Is Seidl's plan optimal for two electrons with a softened Coulomb repulsion?

On a continuous line, the unit cells from x = 0 to 10 have constant densities ρ = A 0.05, B 0.1, C 0.1, D 0.15, E 0.2, F 0.3, G 0.25, H 0.2, J 0.25, K 0.4. Pairs at distance d repel with w = 1/√(d² + 42.25). V is the least mean repulsion of any plan, a joint distribution of the 2 positions with density ρ.

Bounds on V are rounded outwards (lower ones down, upper ones up), and percentages come from the printed numbers. Numbers after “at least” are rounded down, and those after “within” up, as is the constant κ.

With ∫xρ = 12.55 and ∫x²ρ ≈ 91.97, the mean d² of a pair is at most 2(91.97 − 157.5/2) ≈ 26.4, which would need a fixed centre of mass. As w is falling and convex in d², V ≥ 0.120.

The running totals of ρ are 0.05, 0.15, 0.25, 0.4, 0.6, 0.9, 1.15, 1.35, 1.6, 2. Seidl's plan puts particles where they reach t and t + 1, for t uniform in (0, 1), moving linearly through
t | positions | repulsion, at the unrounded positions
0 | 0, 6.4 | 0.110
0.05 | 1, 6.6 | 0.117
0.15 | 2, 7 | 0.122
0.25 | 3, 7.5 | 0.126
0.35 | 3.67, 8 | 0.128
0.4 | 4, 8.2 | 0.129
0.6 | 5, 9 | 0.131
0.9 | 6, 9.75 | 0.133
1 | 6.4, 10 | 0.135
Integrating over t gives V ≤ 0.12821407. The plan would be optimal if w were convex in d, but w is concave below d ≈ 4.60. The tangent at d = 8.27 stays under w down to 0, and using it on that stretch makes w convex and gives V ≥ 0.12320828. The two differ because neighbours come within 3.60.

A plan on cell centres becomes a continuous one, with the same distances, when all particles slide together across their cells. This one gives V ≤ 0.12692:
probability | cells | d | repulsion, rounded
0.05 | AJ | 8 | 0.09701
0.1 | BJ | 7 | 0.10468
0.1 | CJ | 6 | 0.11305
0.15 | DK | 6 | 0.11305
0.2 | EK | 5 | 0.12194
0.05 | FG | 1 | 0.15206
0.2 | FH | 2 | 0.14704
0.05 | FK | 4 | 0.13102
0.1 | GG | 0 | 0.15385

For a lower bound, take any plan and round each coordinate up or down at random, independently and without bias, to a mesh of spacing h. That adds a variance of h²/6 on average, so if w″ ≤ κ the repulsion rises by at most κh²/6 for each pair. Here w″ peaks at d² = 63.375, and κ = 0.000737 suffices. Whatever the plan, each cell's weight goes equally to its ends, giving node occupations m. So for any potential u on the nodes, the rounded plan costs at least the mesh bound, Σmu + min(repulsion − Σu), minimized over all their configurations. For h = 1, with an optimal u rounded:
x = 0, 1, 2, 3, 4, 5, 6, 7, 8, 9, 10: m = 0.025, 0.075, 0.1, 0.125, 0.175, 0.25, 0.275, 0.225, 0.225, 0.325, 0.2; u = 0, 0.00767, 0.01603, 0.02469, 0.03359, 0.04267, 0.04769, 0.0459, 0.03854, 0.02988, 0.0208
Rounded down, Σmu is 0.067795 and the minimum is 0.058466, with particles at 6 and 6.

Finer meshes, with upper bounds from sliding plans across cells of side h (the best of which stands for V in gap/V), give
h | nodes | mesh bound | κh²/6, rounded up | V ≥ | V ≤ | gap/V | time
1 | 11 | 0.12626 | 0.00013 | 0.12613 | 0.12692 | 0.62% | 0.01 s
1/2 | 21 | 0.126523 | 0.000031 | 0.126492 | 0.126676 | 0.15% | 0.01 s
1/4 | 41 | 0.126575 | 0.000008 | 0.126567 | 0.126609 | 0.033% | 0.01 s
1/8 | 81 | 0.1265860 | 0.0000020 | 0.1265840 | 0.1265952 | 0.0088% | 0.03 s
1/16 | 161 | 0.12658864 | 0.00000048 | 0.12658816 | 0.12659113 | 0.0023% | 0.06 s
1/32 | 321 | 0.12658960 | 0.00000012 | 0.12658948 | 0.12659012 | 0.00051% | 0.2 s

In the finest mesh plan, particles can coincide, and the centre of mass has variance 0.73, against 1.9 in Seidl's. A particle's mean distance to its nearest neighbour, by its cell, is (uncertified)
cell | A | B | C | D | E | F | G | H | J | K
Seidl's plan | 6.00 | 5.30 | 4.75 | 4.37 | 4.10 | 3.87 | 4.79 | 4.58 | 4.13 | 3.83
mesh plan | 7.45 | 6.76 | 6.16 | 5.60 | 5.04 | 2.53 | 0.52 | 2.84 | 6.42 | 5.12

The best of these bounds are 0.12658948 ≤ V ≤ 0.12659012, so Seidl's plan is too high by at least 1.2%. Changing the range in w = 1/√(d² + s), and taking the better of the mesh h = 1/16 and the bounds from Seidl's plan:
s | V ≥ | V ≤ | Seidl's plan | which is
4 | 0.2127 | 0.2128 | 0.2128 | optimal, as the tangent at d = 2.55 leaves w unchanged at all its distances
16 | 0.170347 | 0.170354 | 0.170638 | too high by at least 0.16%
110.25 | 0.08676 | 0.08677 | 0.08804 | too high by at least 1.4%
380.25 | 0.0496953 | 0.0496957 | 0.0500538 | too high by at least 0.72%